Thermal correlation of the spin-½ XY antiferromagnet in a field on the diamond chain with cross bonds at T = 8

The infinite diamond chain with cross bonds has sites A, B and C in each cell (x). The bonds are A–B, A–B(−1), A–C, A–C(−1), B–C and their translates, where a bare letter means cell 0. Each site has Pauli matrices X, Y, Z, and H is the sum of XᵢXⱼ + YᵢYⱼ over bonds and −Zᵢ over sites. Bound ⟨X₁X₂⟩, where spin 1 is on A and spin 2 is on B, in any equilibrium state at temperature T = 8 that has all of H's symmetries.

Bounds are rounded outwards (lower ones down, upper ones up), unless marked "about". Gaps come from the printed numbers.

In equilibrium no local operator a can lower the free energy, which gives the energy–entropy balance ⟨a†[H,a]⟩/T ≥ ⟨a†a⟩ ln(⟨a†a⟩/⟨aa†⟩). The right side is convex, and so at least its tangent (1 + t)⟨a†a⟩ − c⟨aa†⟩ whenever c ≥ eᵗ.

Number the nearby sites 3 = B(−1), 4 = C, 5 = C(−1), 6 = A(1). Then [H, X₁] = −2iZ₁Y₂ − 2iZ₁Y₃ − 2iZ₁Y₄ − 2iZ₁Y₅ − 2iY₁ and [H, Z₁] = −2iY₁X₂ + 2iX₁Y₂ − 2iY₁X₃ + 2iX₁Y₃ − 2iY₁X₄ + 2iX₁Y₄ − 2iY₁X₅ + 2iX₁Y₅, and so on. Symmetry, with complex conjugation, reduces the averages needed below to m₁ = ⟨X₁X₂⟩, m₂ = ⟨Z₁Z₂⟩, m₃ = ⟨X₁X₆⟩, m₄ = ⟨X₂X₃⟩ and m₅ = ⟨X₂X₅⟩. Each inequality is scaled to whole numbers.

For a lower bound:
a = Z₂ − iX₁Y₂ + iY₁X₂ − Z₁ has ⟨a†a⟩ = 4 − 8m₁ − 4m₂, ⟨aa†⟩ = 4 + 8m₁ − 4m₂ and ⟨a†[H,a]⟩ = 16 − 56m₁ − 16m₂ + 8m₃ + 8m₄ + 8m₅, and with t = 1, c = 11/4 gives 5 + 31m₁ − 5m₂ + m₃ + m₄ + m₅ ≥ 0.
a = X₂ − X₁ − iY₁Z₂ + iZ₁Y₂ has ⟨a†a⟩ = 4 − 8m₁ − 4m₂, ⟨aa†⟩ = 4 + 4m₂ and ⟨a†[H,a]⟩ = 8 − 40m₁ − 8m₂ + 8m₃ + 8m₄ + 8m₅, and with t = 1, c = 11/4 gives 4 + 11m₁ + 18m₂ + m₃ + m₄ + m₅ ≥ 0.
Added with weights 4, 1, these make 24 + 135m₁ − 2m₂ + 5m₃ + 5m₄ + 5m₅ ≥ 0. As no m exceeds 1 in size, m₁ ≥ −41/135, about −0.304.

For an upper bound:
a = Z₁ has ⟨a†a⟩ = 1, ⟨aa†⟩ = 1 and ⟨a†[H,a]⟩ = −16m₁, and with t = 0, c = 1 gives −m₁ ≥ 0.
So m₁ ≤ 0.

Imposing this for every a on k connected sites, at 12 equally spaced t up to ±0.6875, with stationarity and positive density matrices on k + 1 sites, is a semidefinite program. Gaps are relative to the size of a 14-site cluster's uncertified −0.11.
k | shapes of k sites | unknown averages | m₁ ≥ | m₁ ≤ | gap | time
1 | 2 | 6 | −1.000 | 0.001 | 910% | 0.2 s
2 | 2 | 24 | −0.215 | −0.067 | 135% | 0.3 s
3 | 4 | 82 | −0.141 | −0.083 | 53% | 6 s

At k = 3, the range is [−0.614, 0.610] without the balance inequalities, [−0.240, −0.082] with only the negative t, [−0.141, −0.071] with only the positive t, and [−0.145, −0.082] with four t up to ±0.5625. Leaving out stationarity changes neither end by as much as 0.001. At other temperatures, with the t spaced to suit, it is [−0.033, −0.028] at T = 32, [−0.067, −0.051] at T = 16, [−0.291, −0.112] at T = 4 and [−0.461, −0.128] at T = 2.